Anharmonic zero-point energy of BrNS

In dimensionless normal coordinates q ∈ ℝ³, without rotational and Coriolis terms, model BrNS by H = Σωᵢ(pᵢ² + qᵢ²)/2 + V₃ + V₄ + 0.03Σqᵢ⁶, with pᵢ = −i∂ᵢ. In cm⁻¹, ω₁ = 1099 (N–S stretch), ω₂ = 432 (mixed) and ω₃ = 222 (N–Br stretch), and

V₃ = −65q₁³ + 30q₁²q₂ + 10q₁²q₃ + 42q₁q₂² − 19q₁q₂q₃ − 14q₂³ − 22q₂²q₃ − 13q₂q₃² − 9.8q₃³,
V₄ = 4.9q₁⁴ − 4q₁³q₂ − 8.2q₁²q₂² + 7.7q₁²q₂q₃ + 0.23q₁²q₃² + 0.84q₂⁴ + 5q₂²q₃² + 2.3q₂q₃³ + 0.64q₃⁴.

These are the leading terms, rounded, of a fit to B3LYP/def2-TZVPP gradients, and the sextic wall is added by hand. Bound the lowest eigenvalue E. All claims are about this model, not about experiment.

Bounds, including any figure marked "at least", are rounded outwards (lower ones down, upper ones up), and the threshold for t is rounded up. Widths and percentages come from the printed numbers.

The wall is needed. Without it, the potential along q = t(1, 1, 0) is 765.5t² − 7t³ − 6.46t⁴, negative beyond t = 10.4, so a wave packet moved out there has arbitrarily low energy.

The harmonic ground state has energy 876.5, plus ¾(4.9 + 0.84 + 0.64) + ¼(−8.2 + 0.23 + 5) = 4.0425 from V₄ and 0.16875 from the wall. So E ≤ 880.71125. At second order, V₃'s mean slopes lower this by 76.5²/2198 + 12.5²/864 + 20.7²/444 = 3.808, and its three-quantum states by 1.689 (0.961 from q₁³). The result, 875.214, is no bound.

For polynomials Wᵢ(q), ‖(∂ᵢ + Wᵢ)ψ‖² ≥ 0 says that pᵢ² ≥ ∂ᵢWᵢ − Wᵢ². So E ≥ L if the potential plus Σωᵢ(∂ᵢWᵢ − Wᵢ²)/2 − L is a sum of squares. A semidefinite program finds W and a Gram matrix of size 20, which are then made exact and checked. The slack is the distance from L to the best upper bound, 875.368, relative to the 5.34 by which the harmonic state lies above that.

terms in Wᵢ | coefficients | L | slack | time
linear | 12 | 636.2 | 4480% | 100 ms
linear, and qᵢ², qᵢ³ | 18 | 816.7 | 1100% | 90 ms
any quadratic (without qᵢ³) | 30 | 773.6 | 1910% | 100 ms
cubic in qᵢ and one other mode | 48 | 869.5 | 110% | 100 ms
any cubic | 60 | 874.89 | 9.0% | 200 ms

Ritz's method gives E ≤ 876.96 with up to 2 quanta (10 states), 875.374 with up to 4 quanta (35 states) and 875.368 with up to 6 quanta (84 states). Up to 14 quanta change none of these digits.

The last certificate's largest terms are

W₁ ≈ 0.999q₁ − 0.059q₁² − 0.05 + 0.023q₁q₂ + 0.021q₂²
W₂ ≈ 1.001q₂ + 0.044q₁q₂ − 0.039q₂q₃ − 0.032q₂² − 0.016q₃²
W₃ ≈ 1.005q₃ − 0.062 − 0.043q₃² − 0.026q₂q₃ − 0.022q₂²

To first order, −65q₁³ calls for 3·(−65)/3297 = −0.059 as the coefficient of q₁² in W₁; the optimum has −0.059. The dual program is a relaxation: it minimizes the energy over moments of q that obey just these inequalities. The next table gives the fall in L when one Wᵢ alone is kept linear, and uncertified moments for linear W / cubic W / the best Ritz state.

mode | loss | ⟨q⟩ | ⟨q²⟩ | ⟨q⁴⟩
1 (1099) | 110 | −0.005 / 0.069 / 0.069 | 0.690 / 0.510 / 0.509 | 35.31 / 0.69 / 0.79
2 (432) | 28 | −0.015 / 0.028 / 0.028 | 0.846 / 0.504 / 0.503 | 46.79 / 0.74 / 0.76
3 (222) | 11 | 0.056 / 0.090 / 0.089 | 0.672 / 0.509 / 0.506 | 13.16 / 0.71 / 0.78

Of the first row's slack, the second row (one-mode terms) removes 75%, and the fourth (those and pairs of modes) 98%. For this model of BrNS, 874.89 ≤ E ≤ 875.368, a width of 0.055% of E. The harmonic value 876.5 is too high by at least 1.1, and the second-order one is not excluded. With the wall raised from 0.03, the same methods give [875.30, 875.73] (width 0.43) at 0.09 and [876.12, 876.96] (width 0.84) at 0.3.

Gaps and ratios use the printed bounds unless stated. Intermediate decimals and uncertified values are each rounded from full precision. The final lower bound is the row 'any cubic', and needs its whole certificate, not just the terms printed.